A ring of 21 squares around 1/3 of a flux quantum

· · · A · ·
· B C D E ·
F G ○ H I ·
J K ○ L M N
O P Q R S T
· · U · · ·

A flux f = 1/3 threads the hole ○, and the lettered unit squares are field-free, with Neumann walls. Bound the lowest eigenvalue λ₁ of the continuum magnetic Laplacian.

Bounds, including those on the difference between two levels, are rounded outwards (lower ones down, upper ones up). Gaps and that difference come from the printed bounds.

For an upper bound, let ψ have constant modulus, and let its phase change only across the strips from the hole to the outside: C of length 1; FG, HI, JK and QU of length 2; LMN of length 3. They add like resistors, to Σ1/length = 10/3, so λ₁ ≤ (2π/3)²/(21×10/3) ≤ 0.0627.

From below, split ψ into its means on the squares and a remainder, which costs at least π². That gives 1/λ₁ ≤ 1/a + 1/π², where a is the lowest level of the squares' graph Laplacian, with the phase 2π/3 on PQ. Less 0.0245, that matrix has these Gaussian pivots:

square | neighbours | diagonal | pivot
A | D | 0.9755 | 0.976
B | C G | 1.9755 | 1.976
C | B D | 1.9755 | 1.469
D | A C E H | 3.9755 | 2.270
E | D I | 1.9755 | 1.535
F | G J | 1.9755 | 1.976
G | B F K | 2.9755 | 1.721
H | D I L | 2.9755 | 2.386
I | E H M | 2.9755 | 1.612
J | F K O | 2.9755 | 2.317
K | G J P | 2.9755 | 1.650
L | H M R | 2.9755 | 2.364
M | I L N S | 3.9755 | 2.584
N | M T | 1.9755 | 1.589
O | J P | 1.9755 | 1.348
P | K O Q | 2.9755 | 1.019
Q | P R U | 2.9755 | 1.994
R | L Q S | 2.9755 | 1.929
S | M R T | 2.9755 | 1.650
T | N S | 1.9755 | 0.247
U | Q | 0.9755 | 0.00020

All 21 are positive, so a > 0.0245 and λ₁ ≥ 0.0244. On Crouzeix–Raviart triangles of diameter h:

h | edges | Liu's bound | linear Ritz | gap/Ritz | time
1 | 141 | 0.0270 | 0.0352 | 23% | 40 ms
1/2 | 534 | 0.0291 | 0.0325 | 10% | 60 ms
1/4 | 2076 | 0.0300 | 0.0314 | 4.5% | 0.1 s
1/8 | 8184 | 0.03044 | 0.03097 | 1.7% | 0.4 s

Given Liu's bound on a higher level, Lehmann–Goerisch with quartic elements encloses two.

f | graph bound | given | λ₁ | λ₂ | strips' bound
1/16 | 0.000898 | λ₃ ≥ 0.363 | 0.001121 to 0.001122 | 0.1965 to 0.1967 | π²/4480 ≤ 0.00221
1/8 | 0.00357 | λ₃ ≥ 0.376 | 0.004471 to 0.004472 | 0.1845 to 0.1846 | π²/1120 ≤ 0.00882
1/4 | 0.0140 | λ₃ ≥ 0.411 | 0.01762 to 0.01763 | 0.1491 to 0.1492 | π²/280 ≤ 0.0353
1/3 | 0.0244 | λ₃ ≥ 0.435 | 0.03070 to 0.03071 | 0.1235 to 0.1236 | 2π²/315 ≤ 0.0627
3/8 | 0.0303 | λ₃ ≥ 0.445 | 0.03820 to 0.03821 | 0.1114 to 0.1115 | 9π²/1120 ≤ 0.0794
7/16 | 0.0390 | λ₃ ≥ 0.456 | 0.04956 to 0.04957 | 0.09547 to 0.09548 | 7π²/640 ≤ 0.108
1/2 | 0.0438 | λ₃ ≥ 0.459 | 0.05591 to 0.05592 | 0.08755 to 0.08757 | π²/70 ≤ 0.141

At f = 1/2 they avoid crossing by 0.0316 to 0.0317, and the lower quartic state has these probabilities, in percent and uncertified:

  ·   ·   · 5.3   ·   ·
  · 0.3 2.2 5.3 6.7   ·
0.3 0.1   ○ 6.7 7.6   ·
0.8 1.0   ○ 7.5 8.4 9.4
1.5 2.3 4.5 7.0 8.7 9.5
  ·   · 4.9   ·   ·   ·